Sturmian bounds for Be₂Li₂H₂¹⁵⁺ as a piece of the face-centred cubic lattice

Nuclei 1–6, of charges 4, 3, 1, 1, 3, 4, are fixed at (0,1,1), (1,1,0), (2,0,0), (2,2,0), (3,1,0) and (4,1,1), in units of 0.6/√2. An electron in ℝ³, at distances r₁, …, r₆ from them, has H = −½Δ − 4/r₁ − 3/r₂ − 1/r₃ − 1/r₄ − 3/r₅ − 4/r₆ in atomic units. We enclose its ground energy E.

Bounds are rounded outwards (lower ones down, upper ones up), and the ratios Mv/v up for E's lower bound and down for its upper one. Gaps and percentages of −E come from the printed bounds.

The point group C₂v makes the sites within {1,6}, {2,5} and {3,4} equivalent. The table gives the distances Rᵢⱼ, the potential of the other charges Zⱼ, and ⟨H⟩ (rounded up) in each nucleus's own 1s orbital. Distances, overlaps and matrices are shown rounded, but used unrounded.
site | to 1 | to 2 | to 3 | to 4 | to 5 | to 6 | Σ Zⱼ/Rᵢⱼ | 1s energy
1 | 0 | 0.6 | 1.04 | 1.04 | 1.34 | 1.70 | 11.5 | −19.3
2 | 0.6 | 0 | 0.6 | 0.6 | 0.849 | 1.34 | 16.5 | −20.1
3 | 1.04 | 0.6 | 0 | 0.849 | 0.6 | 1.04 | 18.9 | −12.1
Site 2 gives E ≤ −20.1, and merging all 16 units of charge gives E ≥ −128.

In the inner product of −½Δ + k²/2, k/rᵢ = Σₙ Pᵢₙ/n, where Pᵢₙ projects on the n² Sturmians of shell n about site i (hydrogen orbitals, all with exponent k). So H ≥ −k²/2 exactly when K = Σ ZᵢPᵢₙ/n is at most k (Birman–Schwinger). Past shell N, replacing 1/n by 1/(N+1) raises K and gives a lower bound on E, while replacing it by 0 gives an upper bound. As Σₙ Pᵢₙ = 1, either leaves a finite matrix.

For N = 1, K ≤ 8 + ½Σ ZᵢPᵢ₁, and that sum's nonzero eigenvalues are those of Mᵢⱼ = S(Rᵢⱼ)Zⱼ, with the overlap S(R) = (1+kR)e^(−kR). For a positive v, the top one lies between the least and greatest (Mv)ᵢ/vᵢ (Collatz–Wielandt). At k = 10.1, S(0.6) = 0.016, S(0.849) = 0.0018 and the rest are under 0.0005. Here are M, with its columns summed over equivalent sites, and a v:
M | 1,6 | 2,5 | 3,4 | v | Mv/v
1 | 4.000 | 0.049 | 0.001 | 1 | 4.051
2 | 0.066 | 3.005 | 0.033 | 1 | 3.105
3 | 0.003 | 0.099 | 1.002 | 1 | 1.104
So K ≤ 8 + 4.051/2 ≤ 10.1, and E ≥ −51.005.
For the upper bound, K ≥ Σ ZᵢPᵢ₁. At k = 4.6, S(0.6) = 0.238, S(0.849) = 0.099, S(1.04) = 0.049, S(1.34) = 0.015 and S(1.70) = 0.0036. Here are M, with its columns summed over equivalent sites, and a v:
M | 1,6 | 2,5 | 3,4 | v | Mv/v
1 | 4.014 | 0.759 | 0.097 | 4 | 4.607
2 | 1.012 | 3.297 | 0.476 | 3 | 4.804
3 | 0.388 | 1.428 | 1.099 | 1 | 6.934
So K reaches 4.607 ≥ 4.6, and E ≤ −10.58.

More shells, with k tuned, give these bounds in interval arithmetic. Only functions invariant under C₂v are needed, as the ground state is positive.
N | functions | tail 16/(N+1) | lower | upper | gap/(−E) | time
1 | 3 | 8 | −50.1 | −10.9 | 177% | 30 ms
2 | 12 | 16/3 | −32.4 | −14.4 | 81% | 30 ms
3 | 30 | 4 | −26.1 | −17.7 | 38% | 30 ms
4 | 60 | 16/5 | −23.8 | −19.9 | 18% | 30 ms
6 | 168 | 16/7 | −22.58 | −21.62 | 4.3% | 80 ms
8 | 360 | 16/9 | −22.38 | −22.02 | 1.6% | 0.1 s
12 | 1092 | 16/13 | −22.29 | −22.18 | 0.50% | 1.6 s
14 | 1680 | 16/15 | −22.275 | −22.204 | 0.32% | 5.2 s
From N = 8 to 14 the gap falls like N^−2.9. The upper bound passes site 2's −20.1 by N = 6. An uncertified Ritz calculation in 348 Gaussians gives −22.247.

A cut only misprices the weight beyond it. Here, uncertified, are the N = 14 trial state's weights ⟨Pᵢₙ⟩ in percent, the Gaussians' ⟨1/rᵢ⟩ = −∂E/∂Zᵢ, and the same derivative of the N = 2 lower bound.
site | n=1 | 2 | 3 | 4 | 5 | n>5 | ⟨1/rᵢ⟩ | at N=2
1 | 12.9 | 12.9 | 17.3 | 16.7 | 12.9 | 27.3 | 1.52 | 5.09
2 | 27.1 | 23.0 | 17.0 | 14.9 | 8.4 | 9.6 | 2.14 | 2.72
3 | 7.2 | 25.7 | 33.9 | 19.2 | 7.3 | 6.7 | 1.60 | 2.59
So ⟨−½Δ⟩ ≈ −22.25 + 8×1.52 + 6×2.14 + 2×1.60 ≈ 6.0. Cutting only some sites from 8 shells to 2 drops the lower bound from −22.38 to −26.02 for {1,6} (16% of −E), −24.52 for {2,5} (9.6%) and −22.89 for {3,4} (2.3%).

Multiplying every length by t, at N = 8, with the nuclear repulsion U ≥ 114.4/t:
t | E | gap/(−E) | E + U at least
0.25 | [−56.801, −56.723] | 0.14% | 400
0.5 | [−36.61, −36.47] | 0.38% | 192
0.75 | [−27.53, −27.31] | 0.81% | 125
1 | [−22.38, −22.02] | 1.6% | 92.0
1.25 | [−19.16, −18.56] | 3.2% | 72.3
1.5 | [−17.2, −16.0] | 7.5% | 59.0
2 | [−15.5, −12.6] | 23% | 41.7
E rises with t (Lieb–Simon), so each row's lower bound holds out to the next, starting from −128 at t = 0. That keeps E + U above Be³⁺'s −8 for all t ≤ 2.